Three proposed lower bounds for three attracting masses, 1, 7 and 9

In the 3D continuum (ħ = 1), three particles with masses 1, 7 and 9 have
H = p₁²/2 + p₂²/14 + p₃²/18 − 2/r₁₂ − 2/r₁₃ − 3/r₂₃.
E is the bottom of the spectrum at zero total momentum.
Test these claims.
(a) The local energy of exp(−7r₁₂/4 − 1.8r₁₃ − 189r₂₃/16) is −21.26875 − 3.15·cos θ₁ − (189/64)·cos θ₂ − 2.3625·cos θ₃, with θᵢ the angle at i. A triangle's cosines sum to at most 3/2, at 60°, so E ≥ −21.26875 − (3.15 + 189/64 + 2.3625)/2.
(b) With reduced masses 7/8, 0.9 and 63/16, no pair can lie below its own ground state, so E ≥ −7/4 − 1.8 − 567/32.
(c) Replace each −g/r by its tangent in r², −3g/(2d) + gr²/(2d³), with g/d³ = 3mᵢmⱼ. All six modes then have frequency √51, so E ≥ 3√51 − 1.5·(84^(1/3) + 108^(1/3) + 1701^(1/3)).

Final and intermediate bounds are rounded outwards (lower ones down, upper ones up) unless marked otherwise, with their coefficients rounded in the safe direction. The gap comes from the printed bounds.

1. A trial state. Any state's mean energy bounds E from above. Put r₁₂ = x + y, r₁₃ = x + z, r₂₃ = y + z, with volume r₁₂r₁₃r₂₃ dx dy dz. For the weight exp(−αx − βy − γz), let Π = αβγ. In units of 1/Π³, the overlap (the integral of 1) is 2(α + β + γ)(αβ + αγ + βγ) − 4Π, and the integral of 1/r₁₂ is 2α²β² + (α + β + γ)Π. By parts, ψ = e^(−F) has ⟨p²⟩ = ⟨∇²F⟩/2. Take ψ = exp(−r₁₂/2 − r₁₃/2 − 3r₂₃).
ψ² has (α, β, γ) = (2, 7, 7), Π = 98 and overlap 2·16·77 − 4·98 = 2072. 1/r₁₂ gives 2·14² + 1568 = 1960, 1/r₁₃ gives 2·14² + 1568 = 1960 and 1/r₂₃ gives 2·49² + 1568 = 6370.
Then p₁² gives (1/2)·1960 + (1/2)·1960 = 1960, p₂² gives (1/2)·1960 + 3·6370 = 20090 and p₃² gives (1/2)·1960 + 3·6370 = 20090. The kinetic energy is (1/2)·1960 + (1/14)·20090 + (1/18)·20090 = 31780/9 and the net attraction is 2·1960 + 2·1960 + 3·6370 = 26950.
Multiplying the exponents by λ gives ⟨H⟩ ≤ 1.7043λ² − 13.006λ. At λ ≈ 3.816, E ≤ −13.006²/(4·1.7043) ≤ −24.81.

2. A bound that holds. Each of these momenta is conjugate to its pair's separation, and is squared using p₁ + p₂ + p₃ = 0:
k₁₂ = 0.95p₁ − p₂/20, k₁₂² = 0.95p₁² + p₂²/20 − 0.0475p₃²
k₁₃ = 0.96p₁ − p₃/25, k₁₃² = 0.96p₁² − 0.0384p₂² + p₃²/25
k₂₃ = 0.54p₂ − 0.46p₃, k₂₃² = −0.2484p₁² + 0.54p₂² + 0.46p₃²
The kinetic energy is at least 0.279k₁₂² + 0.277k₁₃² + 0.125k₂₃², term by term:
p₁²: 0.95·0.279 + 0.96·0.277 − 0.2484·0.125 ≤ 1/2
p₂²: 0.05·0.279 − 0.0384·0.277 + 0.54·0.125 ≤ 1/14
p₃²: −0.0475·0.279 + 0.04·0.277 + 0.46·0.125 ≤ 1/18
As ak² − g/r ≥ −g²/(4a), E ≥ −(4/0.279 + 4/0.277 + 9/0.125)/4 ≥ −25.20.

3. The claims.
(a) comes to −25.50 (rounded up). That's true, as E ≥ −25.20, but the argument fails. With unequal weights the equilateral triangle isn't the worst: the cosine terms reach (3.15·(189/64)/2.3625 + 3.15·2.3625/(189/64) + (189/64)·2.3625/3.15)/2 ≈ 4.336, not 4.233.
(b) comes to −21.27 (rounded down), and is false: the trial state lies at least 3.54 below it. At zero total momentum the pairs' kinetic energies add up to the total only with the weights (mᵢ + mⱼ)/17, which are 8/17, 10/17 and 16/17.
(c) comes to −10.20 (rounded down), and is false: the trial state lies at least 14.61 below it. −1/r is concave in r², so its tangents lie above it, and the number is an upper bound.

Result: −25.20 ≤ E ≤ −24.81. The gap is 1.6% of the trial state's total binding, 24.81.